Anticommutation bounds for the Kitaev model in a field on a 14-site fragment of the honeycomb lattice

With Pauli matrices X, Y, Z on 14 sites, H is the sum of
−2XᵢXⱼ on i–j = 2–3, 4–7, 5–6, 9–10, 11–12, 13–14
−2YᵢYⱼ on i–j = 3–6, 5–8, 9–12, 10–13
−ZᵢZⱼ on i–j = 1–2, 3–4, 6–9, 7–10, 8–11
−Zᵢ on every site
Bound its lowest eigenvalue E₀.

Bounds, including those on the stars' eigenvalues, are rounded outwards (lower ones down, upper ones up). Percentages come from the printed bounds.

The 29 terms alone give E₀ ≥ −10×2 − 19×1 = −39. If strings P anticommute in pairs, (Σ cP)² = Σ c². Split H into such groups, and add up their minima:
  −2X₂X₃ − 2Y₃Y₆ − Z₃ ≥ −3
  −2X₄X₇ − Z₄ ≥ −√5
  −2X₅X₆ − 2Y₅Y₈ − Z₅ ≥ −3
  −2X₉X₁₀ − Z₆Z₉ ≥ −√5
  −2X₁₁X₁₂ − 2Y₉Y₁₂ − Z₁₂ ≥ −3
  −2X₁₃X₁₄ − 2Y₁₀Y₁₃ − Z₁₃ ≥ −3
  the 13 terms left, one by one, ≥ −13
So E₀ ≥ −4×3 − 2×√5 − 13×1 ≥ −29.473.

Halving some terms between two groups does better:
  −X₂X₃ − Y₃Y₆ − Z₃ ≥ −√3
  −X₂X₃ − Z₂ ≥ −√2
  −X₄X₇ − Z₃Z₄ ≥ −√2
  −X₄X₇ − Z₄ ≥ −√2
  −X₅X₆ − Y₃Y₆ − Z₆ ≥ −√3
  −X₅X₆ − Y₅Y₈ − Z₅ ≥ −√3
  −X₉X₁₀ − Y₉Y₁₂ − Z₉ ≥ −√3
  −X₉X₁₀ − Y₁₀Y₁₃ − Z₇Z₁₀ ≥ −√3
  −X₁₁X₁₂ − Y₉Y₁₂ − Z₁₂ ≥ −√3
  −X₁₁X₁₂ − Z₁₁ ≥ −√2
  −X₁₃X₁₄ − Y₁₀Y₁₃ − Z₁₃ ≥ −√3
  −X₁₃X₁₄ − Z₁₄ ≥ −√2
  −Y₅Y₈ − Z₈ ≥ −√2
  the 6 terms left, one by one, ≥ −6
So E₀ ≥ −7×√3 − 6×√2 − 6×1 ≥ −26.610.

Or split H into stars, each with the field on a site and half of each of its bonds. Their lowest eigenvalues are at least −1.5 for {1}, −1.803 for {2,4,7,8,11}, −2.062 for {3,6,9,10}, −1.733 for {5,12,13} and −1.415 for {14}, so E₀ ≥ −25.377.

From above, take a stabilizer state with Z₁ = Z₂ = Z₃ = Z₄ = Z₅ = Z₆ = Z₇ = Z₈ = Z₉ = Z₁₀ = Z₁₁ = Z₁₂ = Z₁₃ = Z₁₄ = +1. Then Z₁Z₂ = Z₁·Z₂ = +1, Z₃Z₄ = Z₃·Z₄ = +1, Z₆Z₉ = Z₆·Z₉ = +1, Z₇Z₁₀ = Z₇·Z₁₀ = +1 and Z₈Z₁₁ = Z₈·Z₁₁ = +1. The other 10 terms average 0, as each anticommutes with one of these (X₂X₃ with Z₂, X₄X₇ with Z₄, X₅X₆ with Z₅, X₉X₁₀ with Z₉, X₁₁X₁₂ with Z₁₁, X₁₃X₁₄ with Z₁₃, Y₃Y₆ with Z₃, Y₅Y₈ with Z₅, …). So E₀ ≤ −19×1 = −19.

A Lanczos vector on 16,384 states certifies E₀ ≤ −24.40111. Relative to that upper bound, the groups are 9.1% off, the stars 4.0% and the stabilizer state 22%. A moment bound minimizes ⟨H⟩ requiring only ⟨O†O⟩ ≥ 0, for O in the span of 1 and:
  the 42 single Paulis (157 moments after symmetry): E₀ ≥ −27.619, 13% off
  the 29 terms, knowing only which anticommute (Lovász): E₀ ≥ −25.240, 3.4% off
  the terms, with their true products (380 moments): E₀ ≥ −24.770, 1.5% off
  + all strings on a site or bond (1478 moments, 2 s): E₀ ≥ −24.425, 0.098% off
  + products of touching terms (1870 moments, 2 s): E₀ ≥ −24.4094, 0.034% off

Uncertified means of each type of term:
term | Lovász | last relaxation | a ground state
XX | 0.550 | 0.487 | 0.486
YY | 0.513 | 0.452 | 0.450
ZZ | 0.791 | 0.737 | 0.736
Z | 0.756 | 0.805 | 0.806